Delsarte–Yudin bounds for 12 axes on ℝP² with the flat-topped repulsion exp(−(r/0.5)⁴)

N = 12 undirected axes in ℝ³ act as classical particles. Two at an angle θ have the distance r = sin θ. The energy E sums exp(−(r/0.5)⁴) over all 66 pairs, and E₀ is its minimum. Particles may coincide.

Bounds are rounded outwards (lower ones down, upper ones up). Gaps and the slack on the trial come from the printed bounds, and shares of the slack are rounded so that they add up.

Write exp(−(r/0.5)⁴) as f(t), with t = cos²θ. The zonal polynomials of ℝP² are P₁ = (3t − 1)/2, P₂ = (35t² − 30t + 3)/8, P₃ = (231t³ − 315t² + 105t − 5)/16, P₄ = (6435t⁴ − 12012t³ + 6930t² − 1260t + 35)/128, P₅ = (46189t⁵ − 109395t⁴ + 90090t³ − 30030t² + 3465t − 63)/256, … By the addition theorem, each structure factor S_k = 1 + (1/6) Σ_pairs P_k(t) is a sum of squares. For h = Σ c_k P_k,
E = 72 c₀ − 6 h(1) + Σ_pairs (f − h) + 6 Σ_(k≥1) c_k S_k,
so E₀ ≥ 72 c₀ − 6 h(1) if h ≤ f and c₁, c₂, … ≥ 0. Numerically f = 0.120 + 0.468 P₁ + 0.441 P₂ + 0.166 P₃ − 0.0597 P₄ − 0.105 P₅ − 0.0482 P₆ + … The negative P₄ term rules out h = f.

Linear programs find h, and interval arithmetic proves h ≤ f. The dual optimum (uncertified) gives a particle w partners at each contact point t, and its first negative S_k shows the least degree worth trying next.
degree | t (w) with w ≥ 0.01 | f(t) | lower bound | next S_k ≤ −0.002 (k ≤ 30) | seconds
1 | 0.273 (11) | 0.0002 | 0.013 | S₂ = −2.5 | 0.04
2 | 0 (4.6), 0.467 (6.4) | 1×10⁻⁷, 0.011 | 0.407 | S₃ = −0.88 | 0.03
3 | 0.055 (5.8), 0.516 (5.2) | 6×10⁻⁷, 0.024 | 0.734 | S₆ = −1.5 | 0.06
6 | 0 (2.2), 0.106 (3.8), 0.523 (5) | 1×10⁻⁷, 3×10⁻⁶, 0.026 | 0.781 | S₇ = −0.40 | 0.05
8 | 0.019 (3.6), 0.147 (2.6), 0.526 (4.9) | 2×10⁻⁷, 9×10⁻⁶, 0.027 | 0.796 | S₁₀ = −0.33 | 0.05
11 | 0 (1.1), 0.034 (2.8), 0.155 (2.3), 0.526 (4.9) | 1×10⁻⁷, 3×10⁻⁷, 1×10⁻⁵, 0.027 | 0.797 | S₁₅ = −0.61 | 0.06
15 | 0.009 (2.2), 0.05 (1.8), 0.158 (2.1), 0.526 (4.9) | 1×10⁻⁷, 5×10⁻⁷, 1×10⁻⁵, 0.027 | 0.797 | – | 0.09

The best of 300 descents has, numerically, the point group Oh and the same distances around every particle. Its pairs lie at t = 0.016 (×24), 0.237 (×12), 0.251 (×6), 0.542 (×12), 0.564 (×12), where f = 1.843×10⁻⁷, 9.079×10⁻⁵, 0.0001276, 0.03505, 0.04746 (at the unrounded t). Its S_k start 0, 0.0013, 0.072, 2.1, 1.2, 1.2. Its verified energy gives 0.797 ≤ E₀ ≤ 0.993. Relative to the upper bound, the gap is 99% at degree 1, 59% at 2, 26% at 3, 21% at 6, 20% at 8, 20% at 11 and 20% at 15.

A short certificate is exactly
h = 0.0662 + 0.259 P₁ + 0.241 P₂ + 0.092 P₃ + 0.007 P₆,
with h ≤ f proved on 12 subintervals. It has h(1) = 0.6652 against f(1) = 1, so E₀ ≥ 0.775. Its slack on the trial is 0.218. From unrounded values, the S_k supply 42.3% of that, including S₃ (18.3%) and S₆ (23.1%). The table shares out the rest, assigning the trial's pairs to the nearest local minimum of f − h.
t | P₁, P₂, P₃, P₆ | f | h | pairs | share of slack
0 | −0.5, 0.375, −0.313, 0.226 | 1×10⁻⁷ | −0.0001 | 24 | 5.2%
0.107 | −0.34, 0.024, 0.182, −0.12 | 3×10⁻⁶ | −0.0001 | 18 | 34.7%
0.523 | 0.285, −0.39, −0.2, −0.209 | 0.0262 | 0.0261 | 24 | 17.8%
1 | 1, 1, 1, 1 | 1.0000 | 0.6652 | 0 | 0%

The same h gives E₀ ≥ 0.0331N² − 0.3326N for every N.
N | lower | upper
10 | −0.016 | 0.208
11 | 0.346 | 0.456
12 | 0.775 | 0.993
13 | 1.270 | 1.601
14 | 1.831 | 2.342
A negative bound says less than E₀ ≥ 0, which holds as f ≥ 0.